Delsarte–Yudin bounds for 41 axes on ℝP³ with the flat-topped repulsion exp(−(r/0.7)⁸)

N = 41 undirected axes in ℝ⁴ act as classical particles. Two at an angle θ have the distance r = sin θ. (As unit quaternions they are orientations of a rigid body, and θ is half the rotation angle.) The energy E sums exp(−(r/0.7)⁸) over all 820 pairs, and E₀ is its minimum. Particles may coincide.

Bounds are rounded outwards (lower ones down, upper ones up). Gaps and the slack on the trial come from the printed bounds, and shares of the slack are rounded so that they add up.

Write exp(−(r/0.7)⁸) as f(t), with t = cos²θ. The zonal polynomials of ℝP³ are P₁ = (4t − 1)/3, P₂ = (16t² − 12t + 1)/5, P₃ = (64t³ − 80t² + 24t − 1)/7, P₄ = (256t⁴ − 448t³ + 240t² − 40t + 1)/9, P₅ = (1024t⁵ − 2304t⁴ + 1792t³ − 560t² + 60t − 1)/11, … By the addition theorem, each structure factor S_k = 1 + (2/41) Σ_pairs P_k(t) is a sum of squares. For h = Σ c_k P_k,
E = 840.5 c₀ − 20.5 h(1) + Σ_pairs (f − h) + 20.5 Σ_(k≥1) c_k S_k,
so E₀ ≥ 840.5 c₀ − 20.5 h(1) if h ≤ f and c₁, c₂, … ≥ 0. Numerically f = 0.157 + 0.823 P₁ + 0.527 P₂ − 0.384 P₃ − 0.390 P₄ + 0.173 P₅ + 0.208 P₆ + … The negative P₃ term rules out h = f.

Linear programs find h, and interval arithmetic proves h ≤ f. The dual optimum (uncertified) gives a particle w partners at each contact point t, and its first negative S_k shows the least degree worth trying next.
degree | t (w) with w ≥ 0.01 | f(t) | lower bound | next S_k ≤ −0.002 (k ≤ 20) | seconds
1 | 0.231 (40) | 0.002 | 1.9 | S₂ = −6.4 | 0.04
2 | 0 (14.5), 0.316 (23.7), 1 (1.8) | 3×10⁻⁸, 0.022, 1 | 46.93 | S₅ = −1.1 | 0.02
5 | 0.013 (15.2), 0.314 (22.9), 1 (1.9) | 7×10⁻⁸, 0.021, 1 | 48.31 | – | 0.05

The best of 300 descents puts the particles on 12 sites, to within r = 0.02: 5 sites holding 4 and 7 sites holding 3. Between sites t runs from 0 to 0.256. Its S_k start 0.046, 0.11, 5.9, 4.6, 0.088, 6.4. Its verified energy gives 48.31 ≤ E₀ ≤ 53.30. Relative to the upper bound, the gap is 96% at degree 1, 12% at 2 and 9.4% at 5.

A short certificate is exactly
h = 0.0817 + 0.461 P₁ + 0.389 P₂ + 0.068 P₅,
with h ≤ f proved on 10 subintervals. It has h(1) = 0.9997 against f(1) = 1, so E₀ ≥ 48.17. Its slack on the trial is 5.13. From unrounded values, the S_k supply 27.9% of that, including S₁ (8.4%), S₂ (17.1%) and S₅ (2.4%). The table shares out the rest, assigning the trial's pairs to the nearest local minimum of f − h.
t | P₁, P₂, P₅ | f | h | pairs | share of slack
0.013 | −0.316, 0.169, −0.028 | 7×10⁻⁸ | −2×10⁻⁵ | 211 | 1.4%
0.314 | 0.085, −0.238, −0.106 | 0.0215 | 0.0212 | 558 | 70.4%
1 | 1, 1, 1 | 1.0000 | 0.9997 | 51 | 0.3%

The same h gives E₀ ≥ 0.04085N² − 0.49985N for every N.
N | lower | trial's sites × occupancy | upper
39 | 42.63 | 3×4 + 9×3 | 47.08
40 | 45.36 | 4×4 + 8×3 | 50.19
41 | 48.17 | 5×4 + 7×3 | 53.30
42 | 51.06 | 6×4 + 6×3 | 56.42
43 | 54.03 | 7×4 + 5×3 | 59.53

Must particles come close? If all pairs have r ≥ r₀, h ≤ f is only needed there, and degree 20 gives E ≥ 48.65 for r₀ = 0.05, E ≥ 49.67 for r₀ = 0.1 and E ≥ 55.10 for r₀ = 0.2. The last exceeds the upper bound, so every ground state has a pair with r < 0.2.